Josephson array at offset charge 1/2 on the honeycomb lattice: moment bootstrap

On the infinite honeycomb lattice, each site has a phase θ and an integer charge n = −i∂/∂θ. A site has 3 neighbours. With ν = n − 1/2 and θ_ij = θ_i − θ_j,
H = ½ Σ ν_i² − 0.2 Σ_⟨ij⟩ cos θ_ij.
Bound the ground-state energy per site, e.

Bounds and proved ranges are rounded outwards (lower ends down, upper ends up). Gaps come from the rounded bounds.

A first lower bound is an uncertainty relation. Let C + iS = 0.2 Σ_j exp i(θ − θ_j) around a site, so that C² + S² ≤ 0.36. For A = ν − i(2/3)S, A†A ≥ 0 reads ν² ≥ (2/3)C − (4/9)S². A site's energy is at least ½ν² − ½C ≥ (2/9)C² − (1/6)C − 0.08, so e ≥ −0.11125. Using instead ν² ≥ 1/4 and C ≤ 0.6 gives −0.175.

Trial states give the upper bounds 0.0258 from a mean-field product with ⟨n⟩ = 0.50 and |⟨exp iθ⟩| = 0.64; 0.0201 from a product of clusters of 4 sites.

The bootstrap works with the moments of a large periodic lattice's ground state, which stays a ground state when averaged over the space group, complex conjugation, the global phase and (θ, ν) → (−θ, −ν). Let 1 be a neighbour of site 0, with a prime for another such neighbour, and average over the choices. Products are Weyl-ordered. Then
e = ½⟨ν²⟩ − 0.3⟨cos(θ₀ − θ₁)⟩.
Minimizing this under constraints that the ground state obeys gives a lower bound. For any operators O, the matrix ⟨O†O′⟩ is positive (positivity), and ⟨[H, O]⟩ = 0 (stationarity). As no O can lower the energy, the matrix G(O, O′) = ½⟨O†[H, O′] + O′†[H, O]⟩ is positive too (stability). For example,
⟨[H, ν₀ exp i(θ₀ − θ₁)]⟩ = −0.1 − 0.2⟨cos(θ₁ − θ₁′)⟩ − ⟨ν₀ν₁ cos(θ₀ − θ₁)⟩ + ⟨ν₀² cos(θ₀ − θ₁)⟩ + 0.1⟨cos(2θ₀ − 2θ₁)⟩ + 0.2⟨cos(2θ₀ − θ₁ − θ₁′)⟩ = 0
G(ν, ν) = 0.3⟨cos(θ₀ − θ₁)⟩
G(exp(iθ), exp(iθ)) = 1/2
G(ν exp(iθ), ν exp(iθ)) = 1/8 + (3/2)⟨ν²⟩ + 0.3⟨cos(θ₀ − θ₁)⟩
G(exp(iθ), ν exp(iθ)) = 1/4 + ⟨ν²⟩

The first rung is positivity for the operators 1, ν₀, and ν_j and exp ±iθ_0j for the 3 neighbours j of site 0. Later rungs add stationarity and stability, which grow with the moments in use, and these groups of operators (not counting any that the first rung has):
phases (19 operators): exp iθ within three steps
far (51 operators): ν and exp iθ_ij on bonds with an end within two steps
two-step (18 operators): exp iθ_ik for two-step paths ijk that contain site 0
doubles (36 operators): exp 2iθ_ij on bonds with an end within one step, and exp ±i(θ_ji + θ_jk) for paths ijk that contain site 0
kicks (56 operators): exp iθ_i times 1, ν_i, ν_j or exp iθ_ij on the same bonds
currents (36 operators): ν_i exp ±iθ_ij there
integers: ⟨O†N(N − 1)O′⟩ is positive for phase factors O, as N = n₀ or n₀ + n_j is a whole number
Each dual certificate is checked in interval arithmetic. Its residual is controlled by a priori bounds from ⟨ν²⟩ ≤ 0.86, which holds because e is at most the energy of n = 0.

Each row keeps the earlier constraints. Where there was a choice, the first column shows the gap that each candidate would leave, and the best was taken. Gaps to 0.0201 are relative to the best trial state's gain over the state n = 0, which is 1/8 − 0.0201 = 0.1049.
gap if added | added | moments | largest matrix | e ≥ | gap | seconds (other candidates excluded)
– | first rung | 7 | 11 | −0.0879 | 103% | 0.02
phases 103%, far 95%, two-step 88%, doubles 78%, kicks 63%, currents 67%, integers 81%, stationarity 103%, stability 103% | kicks | 76 | 56 | −0.0465 | 63% | 0.06
phases 63%, far 63%, two-step 63%, doubles 63%, currents 63%, integers 32%, stationarity 62%, stability 63% | integers | 125 | 56 | −0.0138 | 32% | 0.1
phases 31%, far 32%, two-step 32%, doubles 32%, currents 24%, stationarity 29%, stability 30% | currents | 160 | 56 | −0.0046 | 24% | 0.1
phases 22%, far 23%, two-step 23%, doubles 23%, stationarity 23%, stability 23% | phases | 173 | 65 | −0.0032 | 22% | 0.2
far 22%, two-step 22%, doubles 22%, stationarity 22%, stability 22% | two-step | 283 | 65 | −0.0026 | 22% | 0.2
far 22%, doubles 21%, stationarity 21%, stability 22% | doubles | 346 | 101 | −0.0022 | 21% | 0.4
far 21%, stationarity 21%, stability 21% | far | 602 | 152 | −0.0020 | 21% | 1
stationarity 20%, stability 20% | stability | 1292 | 152 | −0.0012 | 20% | 6
– | stationarity | 1292 | 152 | −0.0007 | 20% | 7
The last rung has 80 stationarity equations. Its gap is 53% without integers, 23% without currents, 21% without doubles, 21% without far, 21% without two-step and still 20% without any one of stability, stationarity, kicks or phases.

Some optimal moments of the first and last rungs follow. They are uncertified, and quantities at an optimum use their unrounded values. Extremizing a moment on the last rung, with the energy held below the best trial state's, proves a range for it. A dash marks a first-rung moment that isn't in e, or a range that wasn't calculated.
moment | first rung | last rung | proved range
⟨ν²⟩ | 0.111 | 0.287 | 0.262 to 0.356
⟨cos(θ₀ − θ₁)⟩ | 0.48 | 0.48 | 0.37 to 0.53
⟨ν₀ν₁⟩ | – | −0.06 | −0.14 to 0.06
⟨cos(2θ₀ − 2θ₁)⟩ | – | 0.033 | –
At the last optimum, G(exp(iθ), ν exp(iθ))² ≤ G(exp(iθ), exp(iθ)) G(ν exp(iθ), ν exp(iθ)) reads 0.537² ≤ 0.500 × 0.700. In all, −0.0007 ≤ e ≤ 0.0201.

With kicks, integers, currents, phases and two-step added, at other Josephson couplings:
factor | e ≥ | trial state's e | ⟨ν²⟩
1/4 | 0.0974 | 0.1035 | 0.249 to 0.277
1/2 | 0.067 | 0.079 | 0.249 to 0.318
2 | −0.167 | −0.126 | 0.26 to 0.61
4 | −0.557 | −0.506 | 0.34 to 0.89